Magnetization steps of spins 3/2 on a 6-site fragment of the honeycomb lattice

All 6 sites have spin s = 3/2. H = Σ J Sᵢ·Sⱼ over 5 bonds:
J = 1 on 1–3, 2–4, 3–4, 3–5, 4–6
Bound the lowest energy E(S) of each total spin. With M the total Sᶻ, which M are provably the ground state's in H − hM?

Bounds on E(S) are rounded outwards (lower ones down, upper ones up), and the largest ε is rounded up. Gaps, steps and percentages come from the printed numbers.

The polarized state has E(9) = 5×2.25 = 11.25. A magnon Σ uᵢS⁻ᵢ lowers this by ε if εuᵢ = Σⱼ J sⱼ(uᵢ − uⱼ). Here Σⱼ J sⱼ is 1.5 on {1,2,5,6} and 4.5 on {3,4}, which leads to ε(ε − 3/2)²(ε − 9/2)(ε² − (15/2)ε + 9/2) = 0. The largest ε is the top root of ε² − (15/2)ε + 9/2, just under 6.8424. With each spin split into 2s spins 1/2, magnons are bosons whose hard cores and SᶻSᶻ repulsion (J > 0) only raise the energy, so E(9 − k) ≥ 11.25 − 6.8424k, and ε is the saturation field.

For S = 6, split H − 3.5M into solvable pieces, whose minima add up to a lower bound. S(A) sums the spins on the sites A, and a ⊗ b → c gives the sizes of two spins and of their sum. M′ is a piece's own M:
  S₃·S₄ is least at 3/2 ⊗ 3/2 → 0: −3.75
  S₃·S(1,5) − 3.5M′ is least at 3/2 ⊗ 3 → 5/2: −3.5 − 3.5×(5/2) = −12.25; likewise S₄·S(2,6)
The pieces' fields total 3.5 on every site. The sum is −3.75 − 2×12.25 = −28.25, so at M = S, E(S) ≥ −28.25 + 3.5S.

A moment bound minimizes ⟨H⟩ requiring only ⟨O†O⟩ ≥ 0 for spin polynomials O of a given degree (at degree 3, scalars and vectors on connected sites), and that S² acts as S(S+1) in the moments used. From degree 2 it also uses two facts about a sector's lowest state: ⟨[H, Sᵢ·Sⱼ×Sₖ]⟩ = 0, and ⟨[O, [H, O]]⟩ ≥ 0 for O = Σ c Sᵢ·Sⱼ. At S = 6 the sizes are 5 (<0.1 s), 33 (<0.1 s) and 69 (<0.1 s) moments. Certified bounds on E(S), with the pieces retuned for each S:
S | multiplets | magnons ≥ | pieces ≥ | degree 1 ≥ | degree 2 ≥ | degree 3 ≥ | trial ≤
8 | 5 | 4.407 | 3.750 | −3.517 | 4.370 | 4.407 | 4.408
7 | 15 | −2.435 | −2.750 | −8.316 | −1.413 | −1.328 | −1.325
6 | 35 | −9.278 | −7.250 | −11.985 | −6.082 | −5.923 | −5.916
5 | 64 | −16.120 | −10.750 | −14.583 | −9.485 | −9.324 | −9.316
4 | 96 | −22.962 | −13.000 | −16.298 | −11.657 | −11.563 | −11.555
3 | 120 | −29.805 | −14.250 | −17.406 | −12.860 | −12.794 | −12.785
2 | 120 | −36.647 | −14.250 | −18.117 | −13.441 | −13.416 | −13.410
1 | 90 | −43.490 | −14.250 | −18.547 | −13.775 | −13.766 | −13.763
0 | 34 | −50.332 | −14.250 | −18.751 | −13.931 | −13.928 | −13.927

Relative to the spectrum's width, about 11.25 + 13.927 = 25.177, the worst gaps to the trial energies are 145% for magnons (at S = 0), 5.8% for pieces (at S = 3), 31% for degree 1 (at S = 8), 0.67% for degree 2 (at S = 5) and 0.036% for degree 3 (at S = 3).

M = S is lowest wherever its trial energy − hS is below the lower bound − hS′ of every other spin S′. That proves these steps below saturation:
  M = 0 between h = 0 and −13.766 + 13.927 = 0.161
  M = 1 between h = −13.763 + 13.928 = 0.165 and −13.416 + 13.763 = 0.347
  M = 2 between h = −13.41 + 13.766 = 0.356 and −12.794 + 13.41 = 0.616
  M = 3 between h = −12.785 + 13.416 = 0.631 and −11.563 + 12.785 = 1.222
  M = 4 between h = −11.555 + 12.794 = 1.239 and −9.324 + 11.555 = 2.231
  M = 5 between h = −9.316 + 11.563 = 2.247 and −5.923 + 9.316 = 3.393
  M = 6 between h = −5.916 + 9.324 = 3.408 and −1.328 + 5.916 = 4.588
  M = 7 between h = −1.325 + 5.923 = 4.598 and 4.407 + 1.325 = 5.732
  M = 8 between h = 4.408 + 1.328 = 5.736 and 11.25 − 4.408 = 6.842
The widest of these, at 2/3 of the full M, spans 17% of the saturation field. The graph is bipartite, so Lieb–Mattis gives S = 0 at h = 0 without any numerics.